First stop band for sound in a laminate of three layers

Longitudinal waves cross an infinite laminate of period 1, obeying −(p u′)′ = λ w u with λ = (2πν)². Its layers have thicknesses d = 0.6, 0.1 and 0.3, moduli p = 4, 2 and 10, and densities w = 2, 8 and 8. Bound the frequencies ν₁ and ν₂ at the edges of the first gap.

Bounds are rounded outwards (lower ones down, upper ones up). Percentages come from the printed numbers, and those after “at least” are rounded down.

The edges are the two lowest antiperiodic eigenvalues λⱼ = 1/xⱼ, and by Hadamard's theorem the period's transfer matrix has (2 + tr T)/4 = Π(1 − λxⱼ). A layer with r = d/p, m = wd and φ² = λrm multiplies (u, pu′) by [[cos φ, r sin φ/φ], [−λm sin φ/φ, cos φ]]. The running product T is a power series with exact rational coefficients, shown here cut short and rounded:

through layer | r | m | T₁₁ | T₁₂ | T₂₁ | T₂₂
1 | 0.15 | 1.2 | 1 − 0.09λ + 0.00135λ² | 0.15 − 0.0045λ | −1.2λ + 0.036λ² | 1 − 0.09λ + 0.00135λ²
2 | 0.05 | 0.8 | 1 − 0.17λ + 0.0054167λ² | 0.2 − 0.012333λ | −2λ + 0.13733λ² | 1 − 0.23λ + 0.0076167λ²
3 | 0.03 | 2.4 | 1 − 0.266λ + 0.016593λ² | 0.23 − 0.026793λ | −4.4λ + 0.64613λ² | 1 − 0.746λ + 0.051473λ²

The full, unrounded product has
(2 + tr T)/4 ≈ 1 − 0.253 λ + 0.0170163 λ² − 0.000451906 λ³ + 6.42537×10⁻⁶ λ⁴ − 5.68641×10⁻⁸ λ⁵ + …

The xⱼ are the Green's operator's eigenvalues, all positive, and Newton's identities give its traces sₙ = Σ xⱼⁿ:
s₁ = Σr Σm/4 = 0.23×4.4/4 = 0.253
s₂ ≈ 0.253 s₁ − 0.0170163 × 2 ≈ 0.0299764
s₃ ≈ 0.253 s₂ − 0.0170163 s₁ + 0.000451906 × 3 ≈ 0.00463462
s₄ ≈ 0.253 s₃ − 0.0170163 s₂ + 0.000451906 s₁ − 6.42537×10⁻⁶ × 4 ≈ 0.000751102
s₅ ≈ 0.253 s₄ − 0.0170163 s₃ + 0.000451906 s₂ − 6.42537×10⁻⁶ s₁ + 5.68641×10⁻⁸ × 5 ≈ 0.000123370

Since x₁ ≤ s₁, ν₁ ≥ 0.316 (Lyapunov, Krein). The ratio sₙ/sₙ₋₁ bounds x₁ from below, being a weighted mean of the xⱼ. Likewise the roots of (s₃ − xs₂)(s₅ − xs₄) = (s₄ − xs₃)² are Ritz values, and bound x₁ and x₂ from below. From these s₂ to s₅, x² − 0.20965x + 0.0073567 ≈ 0, so x₁ ≥ 0.16508 and x₂ ≥ 0.0445. Each leaves less of s₅ for the other: x₁⁵ + x₂⁵ ≤ s₅, with x₂ ≤ x₁, gives x₁ ≤ 0.16525 and x₂ ≤ 0.0600. The exact traces confirm all four. Without rounding, in terms of ν = 1/(2π√x), and ending at other traces, against a true gap of about 0.32104 (uncertified, from the roots of 2 + tr T):

last trace | ν₁ | ν₂ | share of the gap proved
1 | ≥ 0.316 | ≥ 0.447 | none
2 | [0.382, 0.463] | ≥ 0.454 | none
3 | [0.389, 0.405] | ≥ 0.508 | 32.1%
4 | [0.3911, 0.3938] | [0.566, 1.047] | 53.6%
5 | [0.39152, 0.39172] | [0.650, 0.754] | 80.5%
6 | [0.391566, 0.391578] | [0.696, 0.720] | 94.8%
7 | [0.3915690, 0.3915697] | [0.7092, 0.7139] | 98.9%
8 | [0.3915691, 0.3915693] | [0.71197, 0.71284] | 99.8%
9 | [0.3915691, 0.3915692] | [0.71248, 0.71266] | 99.96%

Nine traces take 17 ms and forbid 0.3915692 < ν < 0.71248, a band 58% as wide as its central frequency. By their upper bounds, the two edges supply at least 65% and 19% of s₁, and 97% and 2.6% of s₃. The travel time is Σ√(rm) ≈ 0.4243 + 0.2000 + 0.2683, so Bragg's condition gives ν ≈ 0.560, inside the gap.